Delsarte–Yudin bounds for 25 particles on a circle with the flat-topped repulsion exp(−(r/1.5)⁴)

N = 25 classical particles lie on the unit circle in ℝ², and r is the chord between two. The energy E sums exp(−(r/1.5)⁴) over all 300 pairs, and E₀ is its minimum. Particles may coincide.

Bounds are rounded outwards (lower ones down, upper ones up). Gaps and the slack on the trial come from the printed bounds.

Write exp(−(r/1.5)⁴) as f(t), with t = x·y = 1 − r²/2. For a pair at the angle θ put P_k(t) = cos kθ. By the addition theorem, each structure factor S_k = 1 + (2/25) Σ_pairs P_k(t) is a sum of squares. For h = Σ c_k P_k,
E = 312.5 c₀ − 12.5 h(1) + Σ_pairs (f − h) + 12.5 Σ_(k≥1) c_k S_k,
so E₀ ≥ 312.5 c₀ − 12.5 h(1) if h ≤ f and c₁, c₂, … ≥ 0. Numerically f = 0.502 + 0.534 P₁ + 0.0325 P₂ − 0.0576 P₃ − 0.0149 P₄ + 0.00201 P₅ + 0.00124 P₆ + … The negative P₃ term rules out h = f.

Linear programs find h, and interval arithmetic proves h ≤ f. The dual optimum (uncertified) gives a particle w partners at each contact point t, and its first negative S_k shows the least degree worth trying next.
degree | t (w) with w ≥ 0.01 | f(t) | lower bound | next S_k ≤ −0.002 (k ≤ 30) | seconds
1 | −0.261 (19.8), 1 (4.2) | 0.285, 1 | 122.72 | S₂ = −12 | 0.01
2 | −0.5 (16.7), 1 (7.3) | 0.169, 1 | 126.877 | – | 0.04

The best of 300 descents puts the particles on 3 sites, to within r = 0.02: 1 site holding 9 and 2 sites holding 8. Pairs of sites lie at t = −0.517 (×2), −0.466 (×1). Its S_k start 0.022, 0.095, 25, 8.3×10⁻⁵, 0.23, 25. Its verified energy gives 126.877 ≤ E₀ ≤ 127.102. Random positions average 150.73, so the correlation energy (the amount that the upper bound saves) is 23.63. Relative to the correlation energy, the gap is 19% at degree 1 and 0.95% at 2.

A short certificate is exactly
h = 0.44599 + 0.5029 P₁ + 0.0511 P₂,
with h ≤ f proved on 11 subintervals. It has h(1) = 0.99999 against f(1) = 1, so E₀ ≥ 126.872. Its slack on the trial is 0.230. From unrounded values, the S_k supply 85.6% of that, including S₁ (59.1%) and S₂ (26.5%). The table shares out the rest, assigning the trial's pairs to the nearest local minimum of f − h.
t | P₁, P₂ | f | h | pairs | share of slack
−0.5 | −0.5, −0.5 | 0.16901 | 0.16899 | 208 | 14.0%
1 | 1, 1 | 1.00000 | 0.99999 | 92 | 0.4%

The same h gives E₀ ≥ 0.222995N² − 0.499995N for every N.
N | lower | trial's sites × occupancy | upper
23 | 106.464 | 2×8 + 1×7 | 106.688
24 | 116.44524 | 3×8 | 116.45056
25 | 126.872 | 1×9 + 2×8 | 127.102
26 | 137.744 | 2×9 + 1×8 | 137.970
27 | 149.06349 | 3×9 | 149.07024

Must particles come close? If all pairs have r ≥ r₀, h ≤ f is only needed there, and degree 30 gives E ≥ 126.903 for r₀ = 0.02, E ≥ 127.040 for r₀ = 0.05 and E ≥ 130.14 for r₀ = 0.1. The last exceeds the upper bound, so every ground state has a pair with r < 0.1.